An SU(N) antiferromagnet on a graph of nine sites and twelve bonds

Each site has one of N colours A, B, …, and Pᵢⱼ swaps two sites. Enclose the lowest eigenvalue E₀ of
  (a) H = P₁₂ + P₂₃ + P₃₄ + P₃₅ + P₃₆ + P₄₆ + 4P₄₇ + P₅₆ + 4P₅₇ + 4P₆₇ + 4P₇₈ + P₈₉, with N = 4
  (b) H = 3P₁₂ + 3P₂₃ + 4P₃₄ + 4P₃₅ + 2P₃₆ + 2P₄₆ + 2P₄₇ + 2P₅₆ + 2P₅₇ + 3P₆₇ + 4P₇₈ + 3P₈₉, with N = 4
  (c) H = P₁₂ + 3P₂₃ + P₃₄ + P₃₅ + P₃₆ + P₄₆ + P₄₇ + P₅₆ + P₅₇ + P₆₇ + 3P₇₈ + P₈₉, with N = 3
  (d) H = 4P₁₂ + P₂₃ + P₃₄ + P₃₅ + P₃₆ + 4P₄₆ + P₄₇ + 4P₅₆ + P₅₇ + P₆₇ + P₇₈ + 4P₈₉, with N = 3

Bounds are rounded outwards (lower ones down, upper ones up). Percentages come from the rounded numbers as printed.

(a) Each swap is ±1, so E₀ ≥ −24. A group of sites is classified by Young diagrams of at most N rows, written by their row lengths. The sum of the swaps of a new site with the group equals the content of the new box, its column minus its row (Jucys and Murphy). Too few colours forbid the lowest contents. The swaps of two new sites with a group add up to their two contents minus their own swap, which must be 1 if their boxes share a row and −1 if they share a column. Split H into the left sides of
  (1/2)(P₂₃ + P₃₄ + P₃₅ + P₃₆) ≥ −3/2: site 3's box has content at least 1 − N = −3
  (1/2)(P₃₄ + P₄₆ + P₄₇ + P₃₅ + P₅₆ + P₅₇) ≥ −2: adding 4 and 5 to {3, 6, 7} gives at least 1 − 3 − 1 from (1, 1, 1), −2 − 3 + 1 from (2, 1), −1 + 0 − 1 from (3)
  (1/2)(P₃₆ + P₄₆ + P₅₆ + P₆₇) ≥ −3/2: site 6's box has content at least −3
  (7/2)(P₄₇ + P₅₇ + P₆₇ + P₇₈) ≥ −21/2: site 7's box has content at least −3
  P₁₂ + (1/2)P₂₃ + (1/2)P₇₈ + P₈₉ ≥ −3
The shared terms add up: 1/2 + 1/2 = 1 for P₂₃, P₃₄, P₃₅, P₃₆, P₄₆, P₅₆; 1/2 + 7/2 = 4 for P₇₈, P₄₇, P₅₇, P₆₇. So E₀ ≥ −37/2 = −18.5.

For an upper bound, take the antisymmetric states of colours ABC on sites 1, 2 and 3; ABCD on sites 4, 5, 6 and 7; AC on sites 8 and 9. A swap is −1 within a group, and between groups its mean is the chance that the two colours agree. So ⟨H⟩ = −1 − 1 + 1/4 + 1/4 + 1/4 − 1 + 4·(−1) − 1 + 4·(−1) + 4·(−1) + 4·(1/4) − 1 = −61/4 = −15.25.

Hence −18.5 ≤ E₀ ≤ −15.25, a gap of 15% of the trial energy's depth below the spectrum's mean (at 6).

(b) Each swap is ±1, so E₀ ≥ −34. Split H into the left sides of
  2(P₂₃ + P₃₄ + P₃₅ + P₃₆) ≥ −6: site 3's box has content at least −3
  2(P₃₄ + P₄₆ + P₄₇ + P₃₅ + P₅₆ + P₅₇) ≥ −8: adding 4 and 5 to {3, 6, 7} gives at least 1 − 3 − 1 from (1, 1, 1), −2 − 3 + 1 from (2, 1), −1 + 0 − 1 from (3)
  3P₁₂ + P₂₃ + 3P₆₇ + 4P₇₈ + 3P₈₉ ≥ −14
Here 1 + 2 = 3 for P₂₃; 2 + 2 = 4 for P₃₄, P₃₅. So E₀ ≥ −28.

For an upper bound, take the antisymmetric states of colours AC on sites 1 and 2; ABCD on sites 3, 4, 5 and 6; ABD on sites 7, 8 and 9. So ⟨H⟩ = 3·(−1) + 3·(1/4) + 4·(−1) + 4·(−1) + 2·(−1) + 2·(−1) + 2·(1/4) + 2·(−1) + 2·(1/4) + 3·(1/4) + 4·(−1) + 3·(−1) = −43/2 = −21.5.

Hence −28 ≤ E₀ ≤ −21.5, a gap of 22% of the trial energy's depth below the spectrum's mean (at 17/2).

(c) Each swap is ±1, so E₀ ≥ −16. Split H into the left sides of
  (1/3)(P₃₄ + P₃₅ + P₄₆ + P₅₆) ≥ −2/3: adding 3 and 6 to {4, 5} gives at least 1 − 2 − 1 from (1, 1), −1 + 0 − 1 from (2)
  (2/3)(P₂₃ + P₃₄ + P₃₅ + P₃₆) ≥ −4/3: site 3's box has content at least −2
  (1/3)(P₄₆ + P₄₇ + P₅₆ + P₅₇) ≥ −2/3: adding 4 and 5 to {6, 7} gives at least 1 − 2 − 1 from (1, 1), −1 + 0 − 1 from (2)
  (1/3)(P₃₆ + P₄₆ + P₅₆ + P₆₇) ≥ −2/3: site 6's box has content at least −2
  (2/3)(P₄₇ + P₅₇ + P₆₇ + P₇₈) ≥ −4/3: site 7's box has content at least −2
  P₁₂ + (7/3)P₂₃ + (7/3)P₇₈ + P₈₉ ≥ −20/3
Here 7/3 + 2/3 = 3 for P₂₃, P₇₈; 1/3 + 2/3 = 1 for P₃₄, P₃₅, P₄₇, P₅₇, P₆₇; 1/3 + 1/3 + 1/3 = 1 for P₄₆, P₅₆; 2/3 + 1/3 = 1 for P₃₆. So E₀ ≥ −34/3 ≥ −11.3334.

For an upper bound, take the antisymmetric states of colours ABC on sites 1, 2 and 3; ABC on sites 4, 5 and 6; ABC on sites 7, 8 and 9. So ⟨H⟩ = −1 + 3·(−1) + 1/3 + 1/3 + 1/3 − 1 + 1/3 − 1 + 1/3 + 1/3 + 3·(−1) − 1 = −8.

Hence −11.3334 ≤ E₀ ≤ −8, a gap of 25% of the trial energy's depth below the spectrum's mean (at 16/3).

(d) Each swap is ±1, so E₀ ≥ −24. Split H into the left sides of
  P₃₄ + P₃₅ + P₄₆ + P₅₆ ≥ −2: adding 3 and 6 to {4, 5} gives at least 1 − 2 − 1 from (1, 1), −1 + 0 − 1 from (2)
  P₄₆ + P₄₇ + P₅₆ + P₅₇ ≥ −2: adding 4 and 5 to {6, 7} gives at least 1 − 2 − 1 from (1, 1), −1 + 0 − 1 from (2)
  P₃₆ + P₄₆ + P₅₆ ≥ −2: site 6's box has content at least −2
  P₄₆ + P₅₆ + P₆₇ ≥ −2: site 6's box has content at least −2
  4P₁₂ + P₂₃ + P₇₈ + 4P₈₉ ≥ −10
Here 1 + 1 + 1 + 1 = 4 for P₄₆, P₅₆. So E₀ ≥ −18.

For an upper bound, take the antisymmetric states of colours ABC on sites 1, 2 and 3; ABC on sites 4, 5 and 6; ABC on sites 7, 8 and 9. So ⟨H⟩ = 4·(−1) − 1 + 1/3 + 1/3 + 1/3 + 4·(−1) + 1/3 + 4·(−1) + 1/3 + 1/3 − 1 + 4·(−1) = −16.

Hence −18 ≤ E₀ ≤ −16, a gap of 8.3% of the trial energy's depth below the spectrum's mean (at 8).